Two-sided Dirac bounds for a muon bound to a Gaussian Cr nucleus

In the continuum in three dimensions (ħ = c = 1, unit mass), the radial Dirac equations are G′ + κG/r = (1 + E − V)F and F′ − κF/r = (1 − E + V)G, with V = −0.175 erf(0.66r)/r. This models a fixed nucleus with Z = 24, with rounded parameters and no other forces, and mc² is taken as 105.7 MeV. Bound the lowest level above −1 for κ = −1 (1s1/2), κ = −2 (2p3/2) and κ = 1 (2p1/2). Errors are relative to the binding energy 1 − E.

Bounds are rounded outwards (lower ones down, upper ones up). Errors come from the printed numbers.

Eliminating F shows that Q = ∫[(G′ + κG/r)²/(1 + E − V) + (1 − E + V)G²] dr vanishes on an eigenfunction. Its denominator is positive for E > −1, as V ≤ 0. Completing the square with any guess y(r) for −F/G gives Q ≥ ∫(1 + y²)(L − E)G² dr, where L = V + (1 − y² + y′ − 2κy/r)/(1 + y²). So E ≥ inf L. Since Q falls as E rises, any G with Q < 0 at a trial energy under 1 puts a level below it (Talman's minimax). Averages are taken in G². From a simple start, and with coefficients from convex optimization, each step adds the term that does best and can be rounded and proved in interval arithmetic, with near ties going to the shorter formula. A few of the others, picked by rank, are compared with it, using unrounded and uncertified optima. The tables give L at a few radii, the lower bound's error, and the time to round and prove it. Errors are measured from the middle of a validated node count's interval.

Take κ = −1 (1s1/2). As V ≥ −0.175/r, E ≥ √(1 − 0.175²) ≥ 0.9845 (9.2%).
1. With y = 0.088, L = V + (0.992256 + 0.176/r)/1.007744 ≥ 0.9845, tightest at r ≈ 4.1.
2. Adding r/√(4 + r²) removes 77% of the error. That gain would be 56% as large with e^(−0.5r) and 1.4% with 1/(2 + r). With y = 0.007 + 0.0777r/√(4 + r²), y′ + 2y/r = 0.014/r + 0.1554(6 + r²)/(4 + r²)^(3/2) and L ≥ 0.9855, tightest at r ≈ 2.3 and 15.
3. Adding e^(−0.5r) removes 63% of the error. That gain would be 99% as large with r e^(−2r) and 39% with r/(1 + r²). With y = −0.026 + 0.11025r/√(4 + r²) + 0.026e^(−0.5r), y′ + 2y/r = −0.052/r + 0.2205(6 + r²)/(4 + r²)^(3/2) + 0.013(4/r − 1)e^(−0.5r) and L ≥ 0.98569, tightest at r ≈ 2.8, 5.7 and 18.
4. Adding e^(−2r) removes 48% of the error. That gain would be 88% as large with r/√(1 + r²) and 17% with 1/(5 + r). With y = −0.047 + 0.13119r/√(4 + r²) + 0.0365e^(−0.5r) + 0.019e^(−2r), y′ + 2y/r = −0.094/r + 0.26238(6 + r²)/(4 + r²)^(3/2) + 0.01825(4/r − 1)e^(−0.5r) + 0.038(1/r − 1)e^(−2r) and L ≥ 0.985745, tightest at r ≈ 2.5, 5.2 and 22.
A node count gives 0.985803430 < E < 0.985803431.
step | L(1) | L(4.2) | L(8.2) | L(14) | L(30) | error | time
1 | 1.0456 | 0.9846 | 0.9846 | 0.9846 | 0.9846 | 9.2% | 20 ms
2 | 0.99398 | 0.98609 | 0.98564 | 0.98553 | 0.98558 | 2.1% | 90 ms
3 | 0.99285 | 0.98573 | 0.98572 | 0.98570 | 0.98573 | 0.80% | 0.2 s
4 | 0.98706 | 0.985773 | 0.985811 | 0.985778 | 0.985760 | 0.41% | 0.3 s
G = r e^(−0.16r) has ⟨V⟩ ≈ −0.02683368 and ⟨0.16²/(1.985887 − V)⟩ ≈ 0.01272023, whose sum is below −0.014113, so E ≤ 0.985887 (0.59%). G = r e^(−0.168√(r² + 4)) has ⟨V⟩ ≈ −0.0268070289 and ⟨(0.168r/√(4 + r²))²/(1.9858044 − V)⟩ ≈ 0.0126113542, whose sum is below −0.0141956, so E ≤ 0.9858044 (0.0068%). The Schrödinger equation gives about 0.9858655, rest mass included, which these bounds exclude even without the node count.

Take κ = −2 (2p3/2). As V ≥ −0.175/r, E ≥ √(1 − (0.175/2)²) ≥ 0.99616451 (0.023%).
1. With y = 0.043834, y′ + 4y/r = 0.175336/r and L ≥ 0.99616448, tightest at r ≈ 5.9.
A node count gives 0.9961653987 < E < 0.9961653988.
step | L(7) | L(16) | L(27) | L(41) | L(70) | error | time
1 | 0.99616450 | 0.99616451 | 0.99616452 | 0.99616452 | 0.99616453 | 0.024% | 20 ms
G = r² e^(−0.088r) has ⟨V⟩ ≈ −0.00769911054 and ⟨0.088²/(1.99616545 − V)⟩ ≈ 0.00386455136, whose sum is below −0.00383455, so E ≤ 0.99616545 (0.0013%).

Take κ = 1 (2p1/2).
1. With y = −1.41/r + 0.042, y′ − 2y/r = 4.23/r² − 0.084/r and L ≥ 0.99598, tightest at r ≈ 23.
2. Adding r/(1 + r) removes 98% of the error. That gain would be 94% as large with r/(25 + r²). With y = −1.282/r − 0.1738 + 0.217805r/(1 + r), y′ − 2y/r = 3.846/r² + 0.3476/r − 0.217805(1 + 2r)/(1 + r)² and L ≥ 0.9961345, tightest at r ≈ 19 and ∞.
3. Adding r/(25 + r²) removes 49% of the error. That gain would be 84% as large with r/√(100 + r²). With y = −1.31/r − 0.1352 + 0.179187r/(1 + r) − 0.00928r/(25 + r²), y′ − 2y/r = 3.93/r² + 0.2704/r − 0.179187(1 + 2r)/(1 + r)² + 0.00928(25 + 3r²)/(25 + r²)² and L ≥ 0.9961357, tightest at r ≈ 12 and 32.
A node count gives 0.9961369469 < E < 0.9961369470.
step | L(7) | L(16) | L(26) | L(41) | L(70) | error | time
1 | 0.99791 | 0.99607 | 0.99600 | 0.99608 | 0.99621 | 4.1% | 0.1 s
2 | 0.9961596 | 0.9961348 | 0.9961349 | 0.9961354 | 0.9961356 | 0.063% | 0.2 s
3 | 0.9961423 | 0.9961360 | 0.9961358 | 0.9961358 | 0.9961362 | 0.032% | 0.4 s
G = r² e^(−0.089r) has ⟨V⟩ ≈ −0.0077865621 and ⟨(3/r − 0.089)²/(1.99613723 − V)⟩ ≈ 0.0039237884, whose sum is below −0.00386277, so E ≤ 0.99613723 (0.0073%). G = r^1.98 e^(−0.0879r) has ⟨V⟩ ≈ −0.00776795070 and ⟨(2.98/r − 0.0879)²/(1.99613699 − V)⟩ ≈ 0.00390493278, whose sum is below −0.00386301, so E ≤ 0.99613699 (0.0011%).

Without the node counts, the best bounds above put E(−2) − E(−1) between 1.0950 and 1.1015 MeV, and E(1) − E(−2) between −0.00315 and −0.00290 MeV, which fixes the sign of this spin–orbit splitting.